Casimir inequalities for the spin-(5/2, 1) Heisenberg cross-coupled ladder

Each cell n ∈ ℤ has spins aₙ and bₙ of lengths 5/2 and 1 (ħ = 1), and

H = Σₙ [aₙ·aₙ₊₁ + bₙ·bₙ₊₁ + 2 aₙ·bₙ + aₙ·bₙ₊₁ + bₙ·aₙ₊₁].

Bound the ground-state energy per cell, e, in exact rationals by adding angular momenta.

Bounds are rounded outwards (lower ones down, upper ones up), but a fraction's decimal after ≈ is rounded to the nearest. The gap and percentages come from the printed bounds, and the one after “at most” is rounded up.

Averaged over n, let x = ⟨aₙ·aₙ₊₁⟩, y = ⟨bₙ·bₙ₊₁⟩, z = ⟨aₙ·bₙ⟩ and u = ⟨aₙ·bₙ₊₁ + bₙ·aₙ₊₁⟩/2, so that e = x + y + 2z + 2u. A block here is two groups of spins, with one coupling inside each and one between them. The pairs in a group of total length A add up to [A(A + 1) − Σs(s + 1)]/2, and groups of lengths A ≥ B have a scalar product in [−B(A + 1), AB]. A block's lowest level, averaged over its images under the lattice's symmetries, is a linear inequality on the means, and a linear program combines these.

Single bonds give x ≥ −35/4, y ≥ −2, z ≥ −7/2 and u ≥ −7/2, so e ≥ −35/4 − 2 − 7 − 7 = −99/4 = −24.75.

Blocks of three spins:
- a₂·(a₁ + a₃) ≥ −5/2×(5 + 1), so x ≥ −15/2 (the last optimum had −35/4).
- With a₁ + a₂ of length 0, 1, 2, 3, 4 or 5, 2 b₁·(a₁ + a₂) + a₁·a₂ is at least −35/4, −47/4, −47/4, −43/4, −35/4 or −23/4, so x + 2z + 2u ≥ −47/4 (was −91/4).
- With b₁ + b₂ of length 0, 1 or 2, 2 a₂·(b₁ + b₂) + 7 b₁·b₂ is at least 0 − 14 = −14, −7 − 7 = −14 or −14 + 7 = −7, so 7y + 2z + 2u ≥ −14 (was −28).
Then e = (1/7)x + (6/7)(x + 2z + 2u) + (1/7)(7y + 2z + 2u) ≥ −15/14 − 141/14 − 2 = −92/7 ≈ −13.1429. An optimal point is x = −15/2, y = −39/28, z = −21/16, u = −13/16.

Blocks of four spins:
- With a₁ + a₂ + b₂ of length 0, 1, 2, 3, 4, 5 or 6, 2 b₁·(a₁ + a₂ + b₂) + a₁·a₂ + a₁·b₂ + a₂·b₂ is at least −39/4, −51/4, −51/4, −47/4, −39/4, −27/4 or −11/4, so x + 2y + 3z + 3u ≥ −51/4 (was −933/56).
- With a₂ + b₂ of length 3/2, 5/2 or 7/2, 5 (a₁ + a₃)·(a₂ + b₂) + 12 a₂·b₂ is at least −45 − 42 = −87, −75 − 12 = −87 or −105 + 30 = −75, so 5x + 6z + 5u ≥ −87/2 (was −791/16).
- With a₂ + b₂ of length 3/2, 5/2 or 7/2, 7 (a₁ + a₃)·(a₂ + b₂) + 12 a₂·b₂ is at least −63 − 42 = −105, −105 − 12 = −117 or −147 + 30 = −117, so 7x + 6z + 7u ≥ −117/2 (was −1057/16).
Then e = (1/2)(x + 2y + 3z + 3u) + (1/24)(5x + 6z + 5u) + (1/24)(7x + 6z + 7u) ≥ −51/8 − 29/16 − 39/16 = −85/8 = −10.625. An optimal point is x = −43/8, y = 1, z = −1, u = −17/8. Such blocks of five or six gain nothing in x, y, z and u alone.

Bring in the uncoupled p = ⟨aₙ·bₙ₊₂ + bₙ·aₙ₊₂⟩/2, q = ⟨aₙ·aₙ₊₂⟩ and r = ⟨bₙ·bₙ₊₂⟩, which must cancel in the end:
- Of the 24 choices of length for a₁ + b₁ + a₃ + b₃ and a₂ + b₂, 5 (a₂ + b₂)·(a₁ + b₁ + a₃ + b₃) + 2 (a₁·b₁ + a₁·a₃ + a₁·b₃ + b₁·a₃ + b₁·b₃ + a₃·b₃) + 11 a₂·b₂ is least at (3, 3/2), (6, 5/2) and (7, 7/2), the first giving −30 − 19/2 − 77/2 = −78, so 10x + 10y + 15z + 20u + 4p + 2q + 2r ≥ −78.
- With a₁ + b₁ and a₃ + b₃ of lengths (3/2, 3/2), (3/2, 5/2), (3/2, 7/2), (5/2, 3/2), (5/2, 5/2), (5/2, 7/2), (7/2, 3/2), (7/2, 5/2) or (7/2, 7/2), −3 (a₁ + b₁)·(a₃ + b₃) + 2 a₁·b₁ + 3 a₃·b₃ is at least −97/4, −85/4, −61/4, −95/4, −95/4, −83/4, −85/4, −97/4 or −97/4, so 5z − 6p − 3q − 3r ≥ −97/4.
Then e = (1/10)(10x + 10y + 15z + 20u + 4p + 2q + 2r) + (1/6)z + (1/15)(5z − 6p − 3q − 3r) ≥ −39/5 − 7/12 − 97/60 = −10. An optimal point is x = −7/2, y = 1, z = −7/2, u = −1/4, p = −23/20, q = 71/20, r = 1.

All two-group blocks of up to six among seven consecutive spins (ordered a₁, b₁, a₂, …), with 10 unknowns, stay at −10. The uncoupled p, q and r were picked with hindsight, by trying subsets of the means in this program's certificate.

From above, take products of blocks in which two groups at full length are coupled to their least total spin. The projection theorem gives the moments, and a bond between blocks has their product. Periods of 1, 2, 3 and 4 cells were searched.
- Single spins, repeated every two cells: point a₁, b₂ up and b₁, a₂ down. Then x = −25/4, y = −1, z = −5/2 and u = 5/2, so e ≤ −29/4 = −7.25.
- Pairs, repeated every two cells: couple a₁ with b₁ to total spin 3/2, pointing up, so that ⟨a₁·b₁⟩ = −7/2, ⟨aᶻ₁⟩ = 21/10 and ⟨bᶻ₁⟩ = −3/5; likewise a₂ with b₂, pointing down. Then x = −441/100, y = −9/25, z = −7/2 and u = 63/50, so e ≤ −37/4 = −9.25.
- Up to four spins: nothing lower was found.

Numerically, weighted clusters of 6 spins certify e ≥ −10.00001 (0.07 s for the best cluster tried), and a matrix-product state of bond dimension 32 certifies e ≤ −9.827 (2 s). The gap between the rational bounds −10 and −37/4 is 0.750, about 7.6% of |e| ≈ 9.827. By the numerical bounds, the rational lower bound's own error is at most 24% of that gap.

The matrix-product state has x = −5.542, y = −0.453, z = −3.500, u = 1.584, p = −1.049, q = 3.669 and r = 0.300 (uncertified). Its excess over −10, which includes its own error, is the sum of each inequality's slack times its multiplier:

inequality | slack | multiplier | product
10x + 10y + 15z + 20u + 4p + 2q + 2r ≥ −78 | 0.972 | 1/10 | 0.097
z ≥ −7/2 | 0.000 | 1/6 | 0.000
5z − 6p − 3q − 3r ≥ −97/4 | 1.137 | 1/15 | 0.076

These products, from the rounded means, add up to 0.173.

With coupling J on the x, y and u bonds, e = Jx + Jy + 2z + 2Ju. Keep to coupled pairs. Other blocks then matter too:
- With a₂ + b₂ of length 3/2, 5/2 or 7/2, (a₂ + b₂)·(a₁ + b₁ + a₃) + 2 a₂·b₂ is at least −21/2 − 7 = −35/2, −35/2 − 2 = −39/2 or −49/2 + 5 = −39/2, so 2x + y + 2z + 3u ≥ −39/2.
- With a₂ + b₂ of length 3/2, 5/2 or 7/2, 7 (a₂ + b₂)·(a₁ + b₁ + a₃ + b₃) + 16 a₂·b₂ is at least −84 − 56 = −140, −140 − 16 = −156 or −196 + 40 = −156, so 7x + 7y + 8z + 14u ≥ −78.
- a₂·(a₁ + b₁ + a₃ + b₃) ≥ −5/2×(7 + 1), so x + u ≥ −10.
- b₂·(a₁ + b₁ + a₃ + b₃) ≥ −1×(7 + 1), so y + u ≥ −4.

J | optimal x, y, z, u | e ≥
0 to 20/21 | −37/8, 1, −7/2, 1/8 | −7 − (27/8)J
20/21 to 28/27 | −43/8, 1, −1, −17/8 | −2 − (69/8)J
28/27 to 7/4 | −29/4, −5/4, 3/4, −7/4 | 3/2 − 12J
7/4 to 8 | −15/2, −3/2, 5/2, −5/2 | 5 − 14J